Weighted clusters for the spin-1/2 Heisenberg model on the kagome lattice with bonds across the hexagons, J = (1, 0.3)

Spins 1/2 sit on the infinite kagome lattice with bonds across the hexagons. Its 2D cell has three sites (A1 to A3), and A2(0,1) is A2 shifted by (0,1) cells. Each cell's nine bonds form two symmetry classes:
class 1, J₁ = 1: A1–A2, A1–A2(0,1), A1–A3, A1–A3(−1,1), A2–A3, A2–A3(−1,0) (making a connected net)
class 2, J₂ = 0.3: A1–A1(1,0), A2–A2(1,−1), A3–A3(0,1) (diameters of the hexagons, making chains)
H = Σ J Sᵢ·Sⱼ counts each bond once, with ħ = 1. Bound the ground-state energy per site, e.

Bounds are rounded outwards (lower ones down, upper ones up), and a tiny safety margin can shift even round values. Unless stated otherwise, gaps and percentages come from the printed numbers.

Let c₁, c₂ be the means of ⟨S·S⟩ over each class. Then e = 2c₁ + 0.3 c₂. Adding angular momenta shows 4c₁ + 2c₂ ≥ −2 on a six-arm star (A1, A2, A3, A1(1,0), A1(−1,0), A2(0,1), A3(−1,1)) and 3c₁ ≥ −3/4 on a triangle (A1, A2, A3). Multiplying by 0.15 and 7/15 and summing gives e ≥ −0.6500.

Any state bounds e from above. These repeat a unit along the given cell vectors, perhaps with commuting or disjoint gates on top, so that interval arithmetic can evaluate them on the infinite lattice.
optimized unit | repeated by | e ≤
twelve unentangled spins | (2,0) (0,2) | −0.325 + 10⁻⁶
twelve spins with 36 commuting gates exp(−iθSᶻSᶻ), one a bond, in local axes | (2,0) (0,2) | −0.4257
one 16-site and one 8-site cluster | (2,0) (2,−4) | −0.4217
one 12-site cluster joined by two 4-site gates | (2,0) (0,2) | −0.4484

For Anderson's cluster bound, spread one cell's total couplings, 6 for c₁ and 0.9 for c₂, over the matching terms in a cluster, to make an operator W. Averaged over its symmetry copies, ⟨W⟩ = 3e in the ground state, so e ≥ λ/3 for its lowest eigenvalue λ. The weights can be tuned, and other terms added with weights that cancel over equivalent places, since neither changes that average. These are six of 48 clusters tried with tuned weights, each the best trade-off of bound and simplicity in its size range, except IV, picked as a weaker contrast:
I, a class-1 bond with one of its nine neighbours and two further sites: A1, A2, A3, A3(0,1), A3(0,−1)
II, A1 with its six neighbours: A1, A1(1,0), A1(−1,0), A2, A3, A2(0,1), A3(−1,1)
III, A1 with its six neighbours and four further sites: A1, A2, A3, A2(0,1), A3(−1,1), A1(−1,0), A2(−1,1), A3(−1,0), A1(1,0), A2(1,0), A1(−1,1)
IV, a square with eight of its twelve neighbours: A1, A3, A3(0,1), A1(1,0), A2(1,0), A2(0,1), A2, A2(1,1), A1(0,1), A3(1,0), A1(1,−1), A3(−1,1)
V, a class-1 triangle with ten of its twelve neighbours: A1, A2, A3, A2(1,0), A2(0,1), A1(1,−1), A3(−1,1), A1(0,−1), A3(−1,0), A2(1,−1), A2(−1,1), A1(−1,0), A3(0,−1)
VI, a class-2 bond with its ten neighbours and four further sites: A1, A1(1,0), A1(−1,0), A1(2,0), A3, A2(1,0), A2(0,1), A3(0,1), A1(0,1), A1(1,−1), A1(−2,0), A1(3,0), A2, A3(1,0), A2(1,1), A3(−1,1)

The table has certified lower bounds on e, with the number of free weights in brackets. The gap is from a row's best bound to the best trial state's energy, relative to that energy's magnitude, 0.4484.
cluster | sites | bonds by class | equal weights | tuned weights | added pair terms | added four-site terms | gap | seconds
I | 5 | 3+2 | −0.6501 | −0.5935 (1) | none free | none free | 32% | <0.1
II | 7 | 6+2 | −0.6501 | −0.5463 (1) | −0.5463 (2) | none free | 22% | <0.1
III | 11 | 14+5 | −0.6898 | −0.5314 (17) | −0.5232 (46) | not run | 17% | 2
IV | 12 | 18+3 | −0.5637 | −0.5406 (1) | −0.5371 (2) | −0.5358 (5) | 19% | 0.6
V | 13 | 18+7 | −0.6590 | −0.5253 (12) | −0.5165 (33) | not run | 15% | 3
VI | 16 | 18+7 | −0.5832 | −0.5176 (7) | −0.5087 (22) | not run | 13% | 29
On VI, tuned weights close 49% of the gap from −0.5832 and added pair terms 6.6%. The 11 sites of III beat the 12 of IV by 0.0126.

Number the sites of VI from 1 to 16. Each row's terms share its weight evenly.
for | terms | equal weight | mean in a ground state of that W | tuned weight
c₁ | 1–5, 1–7, 2–6, 2–8 | 4/3 | 0.002 | 1.84
c₁ | 1–13, 1–16, 2–14, 2–15 | 4/3 | −0.351 | 1.52
c₁ | 5–6, 7–8 | 2/3 | 0.001 | 0.57
c₁ | 5–10, 6–10, 7–9, 8–9 | 4/3 | −0.365 | 0.86
c₁ | 5–13, 6–14, 7–16, 8–15 | 4/3 | −0.378 | 1.21
c₂ | 1–2 | 9/70 | −0.179 | 0.34
c₂ | 1–3, 2–4 | 9/35 | −0.157 | 0.34
c₂ | 3–11, 4–12 | 9/35 | −0.717 | 0.02
c₂ | 5–8, 6–7 | 9/35 | −0.181 | 0.2
Equal weights let c₁ be −0.378 on 5–13 but 0.002 on the equivalent 1–5. Tuning gives these two terms the weights 0.30 and 0.46, and both means become −0.214 in a mixture of the tuned W's lowest states. For total Sᶻ = 0, 1, 2, 3, 4, W's lowest levels are −1.5527, −1.5506, −1.5434, −1.5188, −1.4771, and no other sector goes below the least of them. With these rounded weights, interval Cholesky factorization proves W ≥ −1.5528, so e ≥ −0.5176.

That optimum still tells apart operators that the lattice makes equivalent. Added terms equalize the sets (a), (b) and (c) in turn, each the best of up to four tried, using six of the 15 further free weights.
set | added terms | mean just before its turn | weight
(a) | S·S on 1–6, 1–8, 2–5, 2–7 | 0.119 | 0.234
(a) | S·S on 3–13, 3–16, 4–14, 4–15 | 0.125 | 0.035
(a) | S·S on 5–7, 6–8 | 0.128 | 0.096
(a) | S·S on 9–15, 9–16, 10–13, 10–14 | 0.040 | −0.207
(a) | S·S on 13–16, 14–15 | 0.111 | −0.158
(b) | S·S on 1–12, 2–11 | −0.101 | 0.042
(b) | S·S on 3–4 | −0.402 | −0.042
(c) | S·S on 9–13, 9–14, 10–15, 10–16 | −0.066 | 0.043
(c) | S·S on 13–14, 15–16 | −0.114 | −0.043
The nine earlier weights are now 1.847, 1.498, 0.609, 0.848, 1.198, 0.355, 0.315, −0.005, 0.235. With this rounding, W ≥ −1.5315, so e ≥ −0.5105, a gain of 0.0071. With unrounded weights, the three steps bring 54.4%, 40.3% and 5.3% of the gain. The table's −0.5087 comes from a separate certificate, with all 22 free weights tuned to seven decimals.

The best lower bound is the table's entry for VI with added pair terms, whose certificate isn't printed. So −0.5087 ≤ e ≤ −0.4484, which is 0.1234 to 0.1837 below the unentangled state's −0.325. Diagonalizing 18 sites with periods (3,−3) (1,1) gives an uncertified −0.4715.
uncertified mean | optimum of cluster VI | best trial state | difference × coefficient in e
c₁ | −0.2159 | −0.1981 | 0.0356
c₂ | −0.2561 | −0.1745 | 0.0245
The last column adds up to 0.0601, which differs from cluster VI's gap of 0.0603 owing to rounding.

Retuning cluster V, without added terms, at other values of J₂ gives these bounds, beside its uncertified means:
J₂ | e ≥ | c₁ | c₂
−0.3 | −0.5073 | −0.23 | 0.18
−0.1 | −0.4764 | −0.23 | 0.11
0.1 | −0.4801 | −0.23 | −0.13
0.5 | −0.5899 | −0.21 | −0.34
0.7 | −0.6620 | −0.20 | −0.37
1.1 | −0.8232 | −0.18 | −0.42
Used as a trial state at another J₂, the original ground state has energy e + (c₂)(J₂ − 0.3), which can't be below that row's bound. Since e ≤ −0.4484, J₂ = 1.1 gives c₂ ≥ (−0.8232 + 0.4484)/0.8 ≥ −0.469 and J₂ = −0.1 gives c₂ ≤ (−0.4764 + 0.4484)/(−0.4) ≤ 0.070.